Combining N-representability conditions on a budget: one C–C σ bond and three C–N π bonds of malononitrile with its C3–C4 bond stretched to 2.00 Å

Malononitrile (C₃H₂N₂, SMILES N#CCC#N, with its heavy atoms numbered from the left), with its C3–C4 bond stretched from 1.45 to 2.00 Å. Its heavy atoms lie in the xy plane. Bond lengths in Å: N1–C2, C4–N5 1.14. We keep 8 electrons in 8 localized RHF/6-31G* orbitals, and freeze the other 26. Filled in the mean field: 1 = σ(C3–C4), 2 = π(N1–C2), 3 = π(C4–N5), 4 = πz(C4–N5). Empty: 5 = σ*(C3–C4), 6 = π*(N1–C2), 7 = π*(C4–N5), 8 = πz*(C4–N5).

H = Σ h_pq E_pq + ½ Σ (pq|rs)(E_pq E_rs − δ_qr E_ps), where E_pq = a_p†a_q + b_p†b_q, and a and b annihilate up and down electrons. Our bounds are for this finite model, defined by these rounded integrals, with h_pq = h_qp, (pq|rs) = (qp|rs) = (rs|pq) and all others zero. Repulsion integrals under 10 were replaced by their mean field. All energies are in millihartree.
h11 = −2964, h22 = −2027, h33 = −2939, h44 = −2935, h55 = −2394, h66 = −1632, h77 = −2610, h88 = −2606, h12 = 45, h13 = 1, h15 = 346, h16 = 90, h23 = −6, h25 = 62, h26 = 114, h37 = −111, h48 = −109, h56 = −113, h57 = −5, h67 = 18
(11|11) = 561, (11|22) = 207, (11|33) = 345, (11|44) = 345, (11|55) = 521, (11|66) = 216, (11|77) = 388, (11|88) = 388, (22|22) = 526, (22|33) = 141, (22|44) = 139, (22|55) = 230, (22|66) = 530, (22|77) = 147, (22|88) = 145, (33|33) = 535, (33|44) = 492, (33|55) = 305, (33|66) = 145, (33|77) = 531, (33|88) = 492, (44|44) = 536, (44|55) = 305, (44|66) = 143, (44|77) = 493, (44|88) = 531, (55|55) = 570, (55|66) = 241, (55|77) = 340, (55|88) = 341, (66|66) = 563, (66|77) = 152, (66|88) = 150, (77|77) = 559, (77|88) = 515, (88|88) = 558
(13|13) = 18, (14|14) = 18, (15|15) = 149, (17|17) = 35, (18|18) = 35, (26|26) = 152, (34|34) = 22, (37|37) = 152, (38|38) = 15, (47|47) = 15, (48|48) = 152, (57|57) = 20, (58|58) = 20, (78|78) = 22
(11|12) = −10, (11|15) = −54, (11|16) = −39, (11|25) = −29, (11|26) = −37, (11|37) = 101, (11|48) = 101, (22|12) = 13, (22|15) = 31, (22|16) = 29, (22|25) = 35, (22|26) = 25, (22|37) = 19, (22|48) = 18, (22|56) = −12, (33|15) = −94, (33|16) = −23, (33|25) = −13, (33|26) = −17, (33|37) = −38, (33|48) = −33, (33|56) = 13, (44|15) = −94, (44|16) = −23, (44|25) = −13, (44|26) = −16, (44|37) = −34, (44|48) = −38, (44|56) = 13, (55|12) = −18, (55|15) = 31, (55|16) = −32, (55|25) = −35, (55|26) = −47, (55|37) = 82, (55|48) = 82, (66|12) = 11, (66|15) = 33, (66|16) = 31, (66|25) = 33, (66|26) = 28, (66|37) = 21, (66|48) = 20, (66|56) = −13, (77|15) = −111, (77|16) = −27, (77|25) = −15, (77|26) = −19, (77|37) = −23, (77|48) = −22, (77|56) = 15, (88|15) = −111, (88|16) = −28, (88|25) = −16, (88|26) = −18, (88|37) = −21, (88|48) = −22, (88|56) = 15
(12|15) = −13, (12|26) = 17, (13|17) = 24, (13|35) = −12, (13|57) = −18, (14|18) = 24, (14|45) = −12, (14|58) = −18, (15|16) = 11, (15|26) = −10, (15|37) = −39, (15|48) = −38, (15|56) = −20, (17|35) = −16, (17|57) = −25, (18|45) = −16, (18|58) = −25, (26|56) = 16, (34|78) = 19, (35|57) = 13, (37|48) = 122, (38|47) = 15, (45|58) = 13

What is the best lower bound on the energy E of the lowest singlet that we can find, if the conditions that we add to P, Q and G may cost 4000 in all? The variational 2-RDM (two-electron reduced density matrix) lower bound, or bootstrap, is a semidefinite program. Its unknowns are the one- and two-body moments (expectation values), and it minimizes ⟨H⟩ under conditions that the true state meets. The moments that it finds, the minimizer, need not be those of any state. They can be taken real, and averaged over spin rotations and the changes of orbitals' signs that leave H unchanged. We start with the sum rules ⟨N⟩ = 8, ⟨E_pq N⟩ = 8⟨E_pq⟩ and ⟨S²⟩ = 0, and with ⟨O†O⟩ ≥ 0 for every O that removes two electrons (the P condition), adds two (Q) or moves one (G).

For orbital 1, say, α1 = a1†a1, β1 = b1†b1, α1′ = 1 − α1, n1 = E11, m1 = 2 − n1, S1 is its spin, and z1, s1 and d1 project on zero, single and double occupation. A configuration lists the number of electrons in each orbital. The upper bound comes from a truncated configuration-interaction (CI) trial state, here CI with a fixed number of electrons in each group of orbitals (2 in {1,5}, 2 in {2,6}, 2 in {3,7}, 2 in {4,8}), at −13142.144. Its main configurations, with their weights rounded down, are 22220000 88.7%, 20220200 2.4%, 22110011 2.0%, 02222000 2.0%, 22200002 1.6%, 22020020 1.6%. We build several such states with the help of full CI, which is affordable here, and pick one with a small error. Full CI also guides the search, by showing how much is left to gain. Numbers are computed in floating point unless they are called proved. Proved bounds are rounded outwards. Unproved energies and gains can be off by 1 in their last digit, as we round them so that they add up. Working uses the printed numbers, an expectation value given without working uses the unrounded moments, and a 0 may be a small number rounded.

P, Q and G give −13157.071, which leaves a gap of 14.927. We show a few of the moments, rounded, in units of 10⁻⁴. We mostly pick ones that differ a lot from the trial state's, or that a test below depends on.
moment | meaning | trial state | minimizer
z1 | σ(C3–C4) empty | 223 | 335
m1m2 | holes in σ(C3–C4) times holes in π(N1–C2) | 30 | 315
m2n5 | holes in π(N1–C2) times electrons in σ*(C3–C4) | 30 | 285
m2n6 | holes in π(N1–C2) times electrons in π*(N1–C2) | 1059 | 1134
S1·S7 | spin correlation of σ(C3–C4) and π*(C4–N5) | −1 | 22
E13E75 | electrons from π(C4–N5) to σ(C3–C4) and from σ*(C3–C4) to π*(C4–N5) | 419 | 594
E73E84 | electrons from π(C4–N5) to π*(C4–N5) and from πz(C4–N5) to πz*(C4–N5) | −2768 | −3225
Against the trial state, the minimizer changes the terms of H that move no electrons by +21.43. Among the others, it saves most on moving two electrons from π(C4–N5) and πz(C4–N5) to π*(C4–N5) and πz*(C4–N5) (−10.44), then a pair from σ(C3–C4) to σ*(C3–C4) (−5.68), then a pair from σ(C3–C4) to πz*(C4–N5) (−3.15).
With K = n5 + n6 + n7 + n8 electrons excited, ⟨K(K − 1)⟩/⟨K⟩ would be 1 for double excitations alone. It is 1.20 in the trial state and 1.86 in the minimizer, whose excitations come in larger bunches.

Erdahl's T1 condition is ⟨O†O + OO†⟩ ≥ 0 for any sum O of products of three annihilators. The three-body terms cancel. T2 is like T1, but for products of a creator followed by two annihilators. The negative eigenvalues of the whole T1 matrix, over spin orbitals, add up to −3727 in those units, with most weight on products of the orbitals 157 (7%), 268 (5%), 145 (5%) and 137 (5%). Those of T2 add up to −17058, led by 1†15 (3%), 3†15 (3%), 8†15 (3%) and 5†15 (2%).

To find the numbered tests, we scan thousands of simple inequalities at the minimizer, and pick a few that it breaks, favouring short ones with a large estimated gain.

(1) The spin of π*(C4–N5) can couple to σ(C3–C4) only while that holds one electron, and S1·S7 is −¾ in a singlet and ¼ in a triplet. So S1·S7 ≤ ¼ s1.
⟨¼ s1 − S1·S7⟩ = ¼(24) − 22 = −16, which is impossible. The trial state gives 23.7.

(2) An odd number of electrons in π(N1–C2), σ*(C3–C4) and π*(N1–C2) leaves a net spin. With Y = m2 − n5 − n6 + 1 and T = S2 + S5 + S6, Y + 2Tz is odd, so its square is at least 1, and averaging over rotations gives 3Y² + 4T² ≥ 3.
⟨Y²⟩ = ⟨1 + 3 m2 − n5 − n6 + 2 z2 + 2 d5 + 2 d6 − 2 m2n5 − 2 m2n6 + 2 n5n6⟩ = 10000 + 3(584) − 706 − 588 + 2(284) + 2(320) + 2(281) − 2(285) − 2(1134) + 2(204) = 9798
⟨T²⟩ = ⟨¾ s2 + ¾ s5 + ¾ s6 + 2 S2·S5 + 2 S2·S6 + 2 S5·S6⟩ = ¾(15) + ¾(67) + ¾(26) + 2(−15) + 2(−3) + 2(−7) = 31
⟨3Y² + 4T² − 3⟩ = 3(9798) + 4(31) − 30000 = −482, which is impossible. The trial state gives 0.

(3) This tests the amplitude for moving two electrons from π(C4–N5) and σ*(C3–C4) to σ(C3–C4) and π*(C4–N5) with the T2 operators u = E13a3, v = E53a7 and w = E57a3, writing (u,v) for ⟨u†v + vu†⟩.
(u,u) = ⟨½ m1 + z3 − ½ m1m3⟩ = ½(693) + 242 − ½(296) = 440.5
(v,v) = ⟨n7 + ½ m3n5 − ½ m3n7 − ½ n5n7 − 2 S3·S5⟩ = 745 + ½(232) − ½(1250) − ½(283) − 2(2) = 90.5
(w,w) = ⟨n7 + ½ m3n5 − ½ m3n7 − ½ n5n7 − 2 S5·S7⟩ = 745 + ½(232) − ½(1250) − ½(283) − 2(−17) = 128.5
(u,v) = ⟨−½ E13E75 − ½ E73E15⟩ = −½(594) − ½(−285) = −154.5
(u,w) = ⟨½ E13E75⟩ = ½(594) = 297
(v,w) = ⟨−½ n7 − ¼ m3n5 + ¼ m3n7 + ¼ n5n7 + S3·S5 − S3·S7 + S5·S7⟩ = −½(745) − ¼(232) + ¼(1250) + ¼(283) + 2 − (−156) + (−17) ≈ 94
For O = u + v − w, (O,O) = 440.5 + 90.5 + 128.5 + 2(−154.5) − 2(297) − 2(94) = −431.5, which is impossible. The trial state gives 64.

(4) This tests the amplitude for moving two electrons from πz(C4–N5) and σ*(C3–C4) to σ(C3–C4) and πz*(C4–N5) with the T2 operators u = b1†a1a5, v = b3†a1a7 and w = b4†a1a8.
(u,u) = ⟨α1β1′α5 + α1′β1α5′⟩ = ⟨½ m1 − z1 + ⅔ S1·S5⟩ = ½(693) − 335 + ⅔(−8) ≈ 6.2
(v,v) = ⟨α1β3′α7 + α1′β3α7′⟩ = ⟨½ m1 − ¼ m1m3 − ¼ m1n7 + ¼ m3n7 + ⅓ S1·S3 + ⅓ S1·S7 + ⅓ S3·S7⟩ = ½(693) − ¼(296) − ¼(356) + ¼(1250) + ⅓(−18) + ⅓(22) + ⅓(−156) ≈ 445
(w,w) = ⟨α1β4′α8 + α1′β4α8′⟩ = ⟨½ m1 − ¼ m1m4 − ¼ m1n8 + ¼ m4n8 + ⅓ S1·S4 + ⅓ S1·S8 + ⅓ S4·S8⟩ = ½(693) − ¼(281) − ¼(306) + ¼(1271) + ⅓(−23) + ⅓(13) + ⅓(−152) = 463.5
(u,v) = ⟨−a7†b1†b3a5⟩ = ⟨−⅓ E13E75 − ⅙ E73E15⟩ = −⅓(594) − ⅙(−285) = −150.5
(u,w) = ⟨−a8†b1†b4a5⟩ = ⟨−⅓ E14E85 − ⅙ E84E15⟩ = −⅓(594) − ⅙(−274) ≈ −152
(v,w) = ⟨−a8†b3†b4a7⟩ = ⟨−⅓ E34E87 − ⅙ E84E37⟩ = −⅓(−735) − ⅙(931) ≈ 90
For O = 4u + v + w, (O,O) = 16(6.2) + 445 + 463.5 + 8(−150.5) + 8(−152) + 2(90) ≈ −1232, which is impossible. The trial state gives 108.

Braces limit O to some orbitals. Three sets in braces give the orbitals for each of O's three factors. We can ask that a few orbitals have a positive reduced density matrix, with only the electron numbers and spins that the other orbitals can complete. Its higher moments are new unknowns, shared with any other condition on those orbitals.
A condition's cost is its number of Lagrange multipliers: one for an equation or inequality, and r(r + 1)/2 for each spin block with r rows, which makes 6304 for P, Q and G. Its least eigenvalue is that of its matrix at the current minimizer, in the moments' units, with a row for each distinct product of operators. Its gain is the rise in the bound when we add it and solve again. A density matrix has a row for each allowed state. Higher moments are chosen to make the least eigenvalue as large as possible, even where kept conditions share them.
These are the candidates, each tried on its own. Some come from the tests. The others are of types drawn at random, with any orbitals picked from many choices for a large estimated gain, at this minimizer or at the one with another candidate added.
condition | cost | least eigenvalue | gain
(a) (3) alone | 1 | – | 0.281
(b) density matrix of {1,7} | 15 | −8.2 | 0.036
(c) density matrices of {1,2,5}, {1,2,6}, {3,7,8} and {4,7,8} | 420 | −3.0 | 0.841
(d) T1 on {1,3,4,5,7} | 875 | −75 | 2.042
(e) density matrix of {1,4,5,8} | 945 | −2.1 | 2.925
(f) density matrices of {1,3,5,7} and {1,4,5,8} | 1890 | −2.1 | 6.159
(g) T2 on {1,4,5,8}†{1,4,5}{1,4,8} | 1896 | −100 | 2.415
(h) T1 on {1,4,7}{3,6,8}{1,2,4,5,7} | 2394 | −42 | 0.601

Do the gains add? We try some pairs.
conditions | cost | sum of their gains | gain together
(a) and (c) | 421 | 1.122 | 1.055
(a) and (d) | 876 | 2.323 | 2.045
(a) and (f) | 1891 | 6.440 | 6.159
(b) and (d) | 890 | 2.078 | 2.042
(b) and (f) | 1905 | 6.195 | 6.159
(b) and (g) | 1911 | 2.451 | 2.483
(c) and (d) | 1295 | 2.883 | 2.993
(c) and (f) | 2310 | 7.000 | 6.765
(c) and (h) | 2814 | 1.442 | 1.149
(d) and (g) | 2771 | 4.457 | 4.866
(e) and (f) | 2835 | 9.084 | 6.159
(f) and (h) | 4284 | 6.760 | 6.724
Of these pairs, (e) and (f) overlap most, by 2.925. (d) and (g) help each other most, by 0.409.

These are all the combinations that fit the budget and leave no room for another candidate.
conditions | cost | sum of their gains | gain together
(a), (b), (c), (d) and (e) | 2256 | 6.125 | 6.013
(a), (b), (c), (d) and (f) | 3201 | 9.359 | 6.789
(a), (b), (c), (d) and (g) | 3207 | 5.615 | 5.528
(a), (b), (c), (d) and (h) | 3705 | 3.801 | 3.380
(a), (b), (c), (e) and (f) | 3271 | 10.242 | 6.765
(a), (b), (c), (e) and (g) | 3277 | 6.498 | 4.726
(a), (b), (c), (e) and (h) | 3775 | 4.684 | 4.989
(a), (b), (d), (e) and (f) | 3726 | 11.443 | 6.271
(a), (b), (d), (e) and (g) | 3732 | 7.699 | 5.421
(a), (b), (f) and (g) | 3802 | 8.891 | 6.159
We keep (a), (b), (c), (d) and (f). Adding up the separate gains would have chosen (a), (b), (d), (e) and (f), and lost 0.518.

The gap is now 8.138. What is still wrong with the minimizer?
moment | meaning | trial state | minimizer
m2n6 | holes in π(N1–C2) times electrons in π*(N1–C2) | 1059 | 1147
m2n7 | holes in π(N1–C2) times electrons in π*(C4–N5) | 34 | 152
n6n7 | electrons in π*(N1–C2) times electrons in π*(C4–N5) | 34 | 166
E65 | an electron from σ*(C3–C4) to π*(N1–C2) | 0 | 152
E73E84 | electrons from π(C4–N5) to π*(C4–N5) and from πz(C4–N5) to πz*(C4–N5) | −2768 | −3053
Against the trial state, the minimizer changes the terms of H that move no electrons by +14.25. Among the others, it saves most on moving two electrons from π(C4–N5) and πz(C4–N5) to π*(C4–N5) and πz*(C4–N5) (−6.97), then an electron from σ*(C3–C4) to π*(N1–C2) (−2.78).

The negative eigenvalues of T1 add up to −1228, led by 236 (8%), 126 (8%), 246 (6%) and 256 (6%). Those of T2 add up to −5045, led by 7†26 (3%), 7†15 (2%), 8†26 (2%) and 6†67 (2%).

(5) This tests the amplitude for moving an electron from σ*(C3–C4) to π*(N1–C2) with the T2 operators u = E86a2, v = E85a2 and w = E41a2.
(u,u) = ⟨n6 − ½ m2n6 + ½ m2n8 − ½ n6n8 − 2 S6·S8⟩ = 597 − ½(1147) + ½(67) − ½(81) − 2(0) = 16.5
(v,v) = ⟨n5 − ½ m2n5 + ½ m2n8 − ½ n5n8 − 2 S5·S8⟩ = 608 − ½(102) + ½(67) − ½(97) − 2(−35) = 612
(w,w) = ⟨m4 + ½ m1m2 − ½ m1m4 − ½ m2m4 − 2 S1·S4⟩ = 720 + ½(88) − ½(105) − ½(95) − 2(−36) = 736
(u,v) = ⟨E65 − ½ E65m2 + E85E68⟩ = 152 − ½(105) + 32 = 131.5
(u,w) = ⟨E14E86⟩ = −31
(v,w) = ⟨E14E85⟩ = 482
For O = 8u − 3v + 2w, (O,O) = 64(16.5) + 9(612) + 4(736) − 48(131.5) + 32(−31) − 12(482) = −3580, which is impossible. The trial state gives 2721.

(6) This tests the amplitude for moving an electron from σ*(C3–C4) to π*(N1–C2) with the T2 operators u = b6†a5a6 and v = b5†a5a6.
(u,u) = ⟨α5α6β6′ + α5′α6′β6⟩ = ⟨½ n6 − d6 + ⅔ S5·S6⟩ = ½(597) − 284 + ⅔(−12) = 6.5
(v,v) = ⟨α5β5′α6 + α5′β5α6′⟩ = ⟨½ n5 − d5 + ⅔ S5·S6⟩ = ½(608) − 250 + ⅔(−12) = 46
(u,v) = ⟨b6†b5 − b6†b5α5 − b6†b5α6⟩ = ⟨½ E65 − ½ E65n6 − ½ n5E65⟩ = ½(152) − ½(41) − ½(46) = 32.5
For O = 2u − v, (O,O) = 4(6.5) + 46 − 4(32.5) = −58, which is impossible. The trial state gives 49.

T2′ extends T2 by letting each of its two squares add its own single annihilators, on any of the same orbitals, to O.
Leaving out each addition in turn would lose 0.000, 0.000, 0.518, 0.024 and 3.777. So the density matrix of {1,7}, for one, could now be dropped. For comparison, P, Q and G would leave 6.832 with all of T1 at a cost of 15792, or 4.071 with all of T2′ at a cost of 164856.

For the conditions that we kept, the Lagrange multipliers write H as a constant plus terms with nonnegative expectation values (a sum-of-squares certificate, too long to print). Rounding them and the trial state, checking in exact arithmetic and rounding the result outwards proves −13150.283 ≤ E ≤ −13142.144.
Evaluating the certificate in the trial state shows where the remaining gap is, rounded so as to add up: 0.798 in P, 1.110 in Q, 4.431 in G, 0.505 in the density matrices of {1,2,5}, {1,2,6}, {3,7,8} and {4,7,8}, 0.222 in T1 on {1,3,4,5,7} and 1.072 in the density matrices of {1,3,5,7} and {1,4,5,8}. The other conditions have under 0.001 each. Full CI gives −13145.373, so 3.229 of the gap is the trial state's own error.